Bottom of the lowest band, from local energies, in a body-centred tetragonal lattice with space group I4/mmm

A particle in the infinite continuum has H = −∇² + V, where

V = −0.4 C₁
C₁ = cos x cos z + cos y cos z

The coordinates are the phases bᵢ·r of the conventional cell's reciprocal basis, so ∇² = ∂x² + ∂y² + 1.5∂z², with energies in units of ħ²b₁²/2m. Reciprocal vectors G = (h, j, l) have integer entries with h + j + l even, and |G|² = h² + j² + 1.5l². Bound the least energy E₀, which is measured from V's mean.

Bounds are rounded outwards (lower ones down, upper ones up). Percentages come from the printed numbers.

Term by term, V ≥ v = −(0.4×2) = −0.8. To improve on E₀ ≥ −0.8, write H = (∇ + ∇S)†·(∇ + ∇S) + ε, with S real and periodic. Here ε = V + ∇²S − |∇S|² is the local energy of exp(−S). The first term is nonnegative and annihilates exp(−S), so min ε ≤ E₀ ≤ max ε (Barta).

Build S from C₁. Each symmetrized wave C below has −∇²C = tC, so its coefficient in ∇Cᵢ·∇Cⱼ is that in CᵢCⱼ times (tᵢ + tⱼ − t)/2.

wave | t | size at most
C₁ | 2.5 | 2
C₂ = cos x cos y | 2 | 1
C₃ = cos 2x + cos 2y | 4 | 2
C₄ = cos 2z | 6 | 1
C₅ = cos x cos y cos 2z | 8 | 1
C₆ = cos 2x cos 2z + cos 2y cos 2z | 10 | 2

C₁² = 1/2 + C₂ + (1/4) C₃ + (1/2) C₄ + C₅ + (1/4) C₆, so |∇C₁|² = 5/4 + (3/2) C₂ + (1/8) C₃ − (1/4) C₄ − (3/2) C₅ − (5/8) C₆

For S = s₁C₁, ε has mean −1.25 s₁², and its terms include C₁ times −0.4 − 2.5 s₁.

The coefficient −0.16 would make ∇²S cancel V. Taking just that, S = −0.16 C₁ gives
ε = −0.032 − 0.0384 C₂ − 0.0032 C₃ + 0.0064 C₄ + 0.0384 C₅ + 0.016 C₆.
The waves add up to at most 0.12160 in size, so E₀ ≥ −0.1536.

Tuned for the true minimum, S = −0.14 C₁ gives
ε = −0.0245 − 0.05 C₁ − 0.0294 C₂ − 0.00245 C₃ + 0.0049 C₄ + 0.0294 C₅ + 0.01225 C₆.
At (0, 0, π/2), ε ≈ −0.1176, and subdivision proves −0.1389 ≤ ε ≤ 0.101 everywhere.

Since min ε is concave in S, it can be maximized numerically, and then proved by subdivision. The listed waves join S in order of their terms' sizes in the last ε above. The shortfall is measured from the upper end of −0.03232153 ≤ E₀ ≤ −0.03232152, which Ritz's method and a Schur complement give in 855 fully symmetric functions (the ground state is positive, so it has that symmetry).

waves in S | rounded coefficient of C₁ | E₀ ≥ | relative shortfall | time
C₁ | −0.14 | −0.1376 | 326% | 48 ms
+ C₂, C₅ | −0.15 | −0.0690 | 113% | 0.1 s
+ C₃, C₄, C₆ | −0.16 | −0.0379 | 17% | 1.2 s
+ 6 more from the previous row's ε | −0.16 | −0.03277 | 1.4% | 0.6 s
+ 12 more from the previous row's ε | −0.16 | −0.032354 | 0.10% | 1.0 s
+ 24 more from the previous row's ε | −0.16 | −0.0323229 | 0.0043% | 2.0 s

Second-order perturbation theory gives −0.4²×(1/2)/2.5 ≈ −0.03200, which is provably too high, by about 0.99% of |E₀|.

Scale V by λ, and compare the first row's bound and relative shortfall with those of the Schur complement on the 3 functions of least t, which lowers λV among the rest to a floor proved afresh for each λ. Barta's bounds use the unrounded coefficients.

λ | E₀ at most | floor of λV | rounded coefficient in S | Barta | Schur
0.25 | −0.002001281 | −0.2 | −0.040 | −0.00954 (377%) | −0.002001314 (0.0016%)
1 | −0.03232152 | −0.8 | −0.14 | −0.1376 (326%) | −0.032358 (0.11%)
4 | −0.565 | −3.2 | −0.41 | −1.336 (136%) | −0.624 (10%)
16 | −6.59 | −12.8 | −0.92 | −8.40 (27%) | −10.27 (56%)

Barta's bound is the higher only at λ = 16.